Frustrating spins 1/2 on a triangulated polyhedron with 8 vertices

All 8 sites have spin s = 1/2. H = Σ J Sᵢ·Sⱼ over 18 bonds:
J = 1 on 1–2, 1–3, 2–4, 2–7, 3–4, 3–7, 4–5, 4–6, 5–7, 5–8, 6–7, 6–8
J = x on 1–4, 2–3, 3–5, 4–7, 5–6, 7–8
As x rises from 0, bound the first point x* at which the ground state's total spin changes.

Bounds are rounded outwards (lower ones down, upper ones up), and the intercepts and slopes of the states' lines are rounded up.

Write H = A + xB. For x ≤ 0, Lieb–Mattis applies to the sublattices {1,4,7,8} and {2,3,5,6}, of spins 4×1/2 = 2 and 4×1/2 = 2, so S = 0. Let E be the lowest energy with S = 0, and F that of the other 4 sectors. Certified diagonalization (<0.1 s) gives, at x = 0:
S | multiplets | energy ≥ | slope ⟨B⟩ ≤
0 | 14 | −4.812 | 1.390
1 | 28 | −4.024 | 1.411
2 | 20 | −2.588 | 1.305
3 | 7 | −0.281 | 1.364
The one sector left out has energy ≥ 2.999.

Split B into solvable pieces, with S(…) summing spins:
  0.5 S₃·S(2,5) ≥ −0.5×(1/2)×(1 + 1) = −0.5; likewise S₅·S(3,6)
  0.5 S₄·S(1,7) ≥ −0.5×(1/2)×(1 + 1) = −0.5; likewise S₇·S(4,8)
  0.5 S₁·S₄ ≥ −0.5×(1/2)×(1/2 + 1) = −0.375; likewise S₇·S₈
  0.5 S₂·S₃ ≥ −0.5×(1/2)×(1/2 + 1) = −0.375; likewise S₅·S₆
Pairs in several pieces get their full J: 2×0.5 = 1 on 1–4, 2–3, 3–5, 4–7 (and pairs equivalent by symmetry). So B ≥ −2×0.5 − 2×0.5 − 2×0.375 − 2×0.375 = −3.5. By Weyl, F ≥ −4.024 − 3.5x while E's state at x = 0 gives E ≤ −4.811 + 1.39x, so x* ≥ 0.787/4.89 ≥ 0.160.

E and F are concave, so they lie above their chords and below their states' lines ⟨A⟩ + x⟨B⟩. The spin holds while one of E's lines is under F's chords, and has changed once one of F's lines is under E's chords.
x = 2: E ≥ −6.496 with line −0.088 − 3.203x, and F ≥ −5.392 (S = 1) with line −0.481 − 2.455x.
  −4.811 + 1.39x minus F's chord is −0.787 at 0 and 3.361 at 2, so x* ≥ 2×0.787/4.148 ≥ 0.37.
x = 1: E ≥ −3.747 with line −3.214 − 0.532x, and F ≥ −3.135 (S = 1) with line −1.576 − 1.557x.
  [0, 1] is safe: at worst, where two of E's lines meet at 1.597/1.922, −3.656 < −3.286.
  [1, 2] is safe: at worst, where two of E's lines meet at 3.126/2.671, −3.836 < −3.520.

So S = 0 for every x up to 2, and x* is larger, if it exists. Classical spins start to cant near 0.679. Further diagonalization finds a ground state with S = 0 at x = 3, 5 and 10.